A one-dimensional cluster ABCD with contact forces

The real line holds one particle A of mass 3, one particle B of mass 3, one particle C of mass 1 and one particle D of mass 9. H = Σpᵢ²/2mᵢ + Σgᵢⱼδ(xᵢ − xⱼ) over six pairs (ħ = 1), where g(AB) = 0, g(AC) = −2, g(AD) = −1, g(BC) = −3, g(BD) = −1 and g(CD) = −2. Is ABCD stable, and where is the bottom E of its spectrum?

Decimal bounds, including those on the margin of stability, are rounded outwards (lower ones down, upper ones up). Percentages come from the printed bounds.

A pair of reduced mass μ has the cusp exp(−κ|x|), with κ = −μg: κ(AB) = 0 × 3/2 = 0, κ(AC) = 2 × 3/4 = 3/2, κ(AD) = 1 × 9/4 = 9/4, κ(BC) = 3 × 3/4 = 9/4, κ(BD) = 1 × 9/4 = 9/4 and κ(CD) = 2 × 9/10 = 9/5. So AC is bound at −½ × 3/2 × 2 = −3/2, AD is bound at −½ × 9/4 × 1 = −9/8, BC is bound at −½ × 9/4 × 3 = −27/8, BD is bound at −½ × 9/4 × 1 = −9/8 and CD is bound at −½ × 9/5 × 2 = −9/5.

Hall–Post: the internal kinetic energy is the sum of the pairs' relative ones with weights (mᵢ + mⱼ)/16, and each weight divides that pair's energy. That gives E ≥ −(3/2)/(1/4) − (9/8)/(3/4) − (27/8)/(1/4) − (9/8)/(3/4) − (9/5)/(5/8) = −1269/50 = −25.3800.

Barta: E is at least the least Hψ/ψ of any positive ψ. The product ψ of the six cusps cancels every δ, and decays in each gap at the rate a = Σκ of the pairs spanning it. With vᵢ = −∂ᵢ ln ψ/mᵢ, the twelve orderings up to reflection have
ordering | a | v | Hψ/ψ = −Σ½mv² | probability
ABCD | 15/4, 33/4, 63/10 | −5/4, −3/2, 39/20, 7/10 | −393/40 | 0.0658
ABDC | 15/4, 33/4, 111/20 | −5/4, −3/2, 3/10, 111/20 | −861/40 | 0.0747
ACBD | 15/4, 63/10, 63/10 | −5/4, −51/20, 0, 7/10 | −39/5 | 0.0862
ACDB | 15/4, 63/10, 9/2 | −5/4, −51/20, 1/5, 3/2 | −183/20 | 0.1207
ADBC | 15/4, 111/20, 111/20 | −5/4, −1/5, 0, 111/20 | −717/40 | 0.1111
ADCB | 15/4, 111/20, 9/2 | −5/4, −1/5, 21/20, 3/2 | −129/20 | 0.1370
BACD | 9/2, 33/4, 63/10 | −3/2, −5/4, 39/20, 7/10 | −393/40 | 0.0549
BADC | 9/2, 33/4, 111/20 | −3/2, −5/4, 3/10, 111/20 | −861/40 | 0.0623
BCAD | 9/2, 111/20, 63/10 | −3/2, −21/20, −1/4, 7/10 | −249/40 | 0.0815
BDAC | 9/2, 63/10, 111/20 | −3/2, −1/5, 1/4, 111/20 | −381/20 | 0.0815
CABD | 111/20, 63/10, 63/10 | −111/20, −1/4, 0, 7/10 | −177/10 | 0.0582
CBAD | 111/20, 111/20, 63/10 | −111/20, 0, −1/4, 7/10 | −177/10 | 0.0661
The least value, in ABDC and BADC, proves E ≥ −861/40 = −21.5250. The probabilities go as 1/Πa, and averaging with their unrounded values gives E ≤ −13.0469.

The v need not be a gradient. Squaring ∂ᵢ + mᵢvᵢ proves E ≥ −max Σ½mv² whenever the separation speeds of two neighbours, before and after their exchange, add up to at least −2g: 0 for AB, 4 for AC, 2 for AD, 6 for BC, 2 for BD and 4 for CD. The optimum rounds to this, with v reversed and negated in mirror images.
ordering | v | Σ½mv²
ABCD | −1.58, −1.84, 1.11, 1.02 | 14.12085
ABDC | −1.09, −1.24, 0.29, 4.38 | 14.0592
ACBD | −2.11, −2.71, 0.34, 0.89 | 14.08805
ACDB | −2.02, −2.3, 0.34, 1.79 | 14.09195
ADBC | −1.24, −0.21, 0.26, 4.79 | 14.0783
ADCB | −1.62, −0.38, 0.98, 2.45 | 14.07035
BACD | −1.84, −1.58, 1.06, 1.02 | 14.0666
BADC | −1.26, −1.11, 0.31, 4.35 | 14.12325
BCAD | −2.51, −1.2, 0.16, 0.92 | 14.01735
BDAC | −1.36, −0.19, 0.39, 4.67 | 14.06945
CABD | −4.87, −0.27, −0.15, 0.68 | 14.08235
CBAD | −4.85, −0.16, −0.28, 0.69 | 14.0597
In ADBC, for instance, AD has 1.03 + 0.97 = 2 with DABC, DB has 0.47 + 1.53 = 2 with ABDC and BC has 4.53 + 1.47 = 6 with ADCB. Hence E ≥ −14.12325.

For an upper bound, let the rate in a gap depend freely on the two groups that it separates: a = 4.5 for A–BCD, 5.4 for B–ACD, 4.9 for C–ABD, 7.2 for D–ABC, 8.6 for AB–CD, 6.9 for AC–BD and 6.4 for AD–BC.
ordering | probability, rounded to sum to 1 | v | Σ½mv² | contacts Σga
ABCD | 0.0616 | −1.5, −41/30, 1.4, 0.8 | 10.04 | −25.8 − 14.4 = −40.2
ABDC | 0.0906 | −1.5, −41/30, 37/90, 4.9 | 18.94 | −8.6 − 9.8 = −18.4
ACBD | 0.0768 | −1.5, −2.4, −0.1, 0.8 | 9.150 | −9 − 20.7 − 7.2 = −36.9
ACDB | 0.1024 | −1.5, −2.4, 1/6, 1.8 | 11.24 | −9 − 13.8 − 5.4 = −28.2
ADBC | 0.1217 | −1.5, −19/90, 0.5, 4.9 | 15.96 | −4.5 − 6.4 − 14.7 = −25.6
ADCB | 0.1104 | −1.5, −19/90, 1, 1.8 | 8.936 | −4.5 − 12.8 − 16.2 = −33.5
BACD | 0.0514 | −1.8, −16/15, 1.4, 0.8 | 10.43 | −17.2 − 14.4 = −31.6
BADC | 0.0755 | −1.8, −16/15, 37/90, 4.9 | 19.33 | −8.6 − 9.8 = −18.4
BCAD | 0.0690 | −1.8, −1, −4/15, 0.8 | 8.347 | −16.2 − 12.8 − 7.2 = −36.2
BDAC | 0.0941 | −1.8, −1/6, 2/3, 4.9 | 17.66 | −5.4 − 6.9 − 9.8 = −22.1
CABD | 0.0705 | −4.9, −2/3, −0.1, 0.8 | 15.57 | −9.8 − 7.2 = −17
CBAD | 0.0760 | −4.9, −0.5, −4/15, 0.8 | 15.37 | −14.7 − 7.2 = −21.9
The unrounded entries give E ≤ −13.5194, and sums of 3, 8 and 24 such functions give −13.5677, −13.6317 and −13.6722 (1.3 s).

Against E ≤ −13.6722, relative gaps are 86% for Hall–Post, 57% for Barta and 3.0% for the unrounded v, whose bound is −14.0778 (30 ms). Uncertified, the optimum's multipliers (and the trial state) give probability 0.137 (0.126) to ADBC, 0.089 (0.104) to ADCB and 0.115 (0.102) to BDAC, the trial state's three likeliest orderings, while ⟨δ⟩ is 2.08 (2.28) for AB, 2.74 (2.54) for AC, 3.22 (3.36) for AD, 3.17 (3.02) for BC, 3.42 (3.60) for BD and 3.26 (3.07) for CD.

The same bound on the fragments gives thresholds of at least −8.7408 for A + BCD, at least −6.1833 for B + ACD, at least −5.7556 for D + ABC, −9/2 for AD + BC, −21/8 for AC + BD, at least −2.2863 for C + ABD and −9/5 for AB + CD. So ABCD is stable, by at least 4.9314, or about 36% of |E|.